Barta bounds for the 1sσ level of NeH¹⁰⁺ at R = 0.5

An electron in ℝ³ has H = −½Δ − 10/r_A − 1/r_B in atomic units, with A and B fixed 0.5 apart. With ξ = (r_A+r_B)/0.5 and η = (r_B−r_A)/0.5, 1sσ is f(ξ)g(η), where f has no node and g has no node. We enclose its energy E without any integral.

Bounds are rounded outwards (lower ones down, upper ones up). Gaps come from the printed bounds.

The atomic ψ = exp(−10r_A) has Hψ/ψ = −50 − 1/r_B, which has no floor. With both cusps, exp(−10r_A − r_B) has Hψ/ψ = −101/2 − 10cos θ, where AB subtends θ at the electron, so −121/2 ≤ E ≤ −81/2.

For E = −8p², 2r_Ar_B(H−E) acts on fg as the sum of
X = −(ξ²−1)∂² − 2ξ∂ + p²(ξ²−1) − 5.5ξ and Y = −(1−η²)∂² + 2η∂ + p²(1−η²) − 4.5η.
X's lowest eigenvalue α and Y's lowest β grow with p and cancel at 1sσ, so α + β ≥ 0 at some p proves E ≥ −8p². By Barta's inequality they lie within the ranges of Xf/f and Yg/g for positive trial functions.

From below, take p = 2.58, t = (ξ−1)/(ξ+1) in [0,1), and f = (ξ+1)^(0.07) e^(−2.58ξ). Then Xf/f has the term (5.16×1.07 − 5.5)ξ ≥ 0.0212, and the rest is −0.431 − 0.005t, which runs from −0.431 at t = 0 to −0.436 at 1. Adding the ξ term's 0.0212, α ≥ −0.42.
Put g = exp(∫v dη) with v = 2.27 + 0.25η. Then Yg/g = 6.656 − 4.5η − 6.656η² − (1−η²)(5.403 + 1.135η + 0.063η²) + 2η(2.27 + 0.25η)
= 1.254 − 1.095η − 0.816η² + 1.135η³ + 0.063η⁴,
whose turning and end values are 0.460 at η = −1, 1.491 at −0.38, 0.461 at 0.82 and 0.540 at 1. So β ≥ 0.46, α + β ≥ 0.04, and E ≥ −8(2.58)² ≥ −53.3. Here and below, coefficients are shown rounded, but each step and value uses the exact ones.

From above, take p = 2.545, and f = (ξ+1)^(0.08) e^(−2.545ξ). Then Xf/f has the term (5.09×1.08 − 5.5)ξ ≤ −0.0028, and the rest is −0.4872 − 0.0064t, which runs from −0.4872 at t = 0 to −0.4936 at 1. Adding the ξ term's −0.0028, α ≤ −0.490.
Put g = exp(∫v dη) with v = 2.46 + 0.03η. Then Yg/g = 6.4770 − 4.5η − 6.4770η² − (1−η²)(6.0816 + 0.1476η + 0.0009η²) + 2η(2.46 + 0.03η)
= 0.3954 + 0.2724η − 0.3363η² + 0.1476η³ + 0.0009η⁴,
which runs from −0.3600 at η = −1 to 0.4800 at 1. So β ≤ 0.480, α + β ≤ −0.01, and E ≤ −8(2.545)² ≤ −51.81.

At p = 2.58, β's floor 0.46 becomes −4.00 without the coefficient 2.27 and −0.04 without the coefficient 0.25. Without (ξ+1)^(0.07), Xf/f would fall like −0.34ξ and give no bound.

Tuning p and the polynomials in the two exponents, of the listed degrees in t and η, gives these bounds on E. It starts from a fit to the finite-difference results below. The slack is how far the floors lie under α and β at the true p.
degrees | lower | upper | gap/(−E) | slack under α, β | time
0, 0 | −191 | −10 | 348% | 0.006, 5 | 2 ms
0, 1 | −60.6 | −51.8 | 17% | 0.006, 0.5 | 20 ms
1, 2 | −52.67 | −51.97 | 1.3% | 3×10⁻⁵, 0.06 | 50 ms
1, 3 | −52.11 | −51.99 | 0.23% | 3×10⁻⁵, 0.01 | 50 ms
2, 4 | −52.021 | −52.001 | 0.038% | <10⁻⁶, 0.002 | 60 ms
3, 6 | −52.0045 | −52.0032 | 0.0025% | <10⁻⁶, 8×10⁻⁵ | 0.1 s
4, 8 | −52.003689 | −52.003629 | 0.00012% | <10⁻⁶, 3×10⁻⁶ | 0.1 s

Finite differences, uncertified, give E ≈ −52.0037 and α = −β ≈ −0.4799. At degree 2, the best Yg/g touches its floor at −1.00 (weight 0.08) and 0.83 (weight 0.92), the weights being the Lagrange multipliers of the search for the highest floor. As a distribution these have ⟨η⟩ = 0.68 and ⟨η²⟩ = 0.71, against the true 0.80 and 0.68.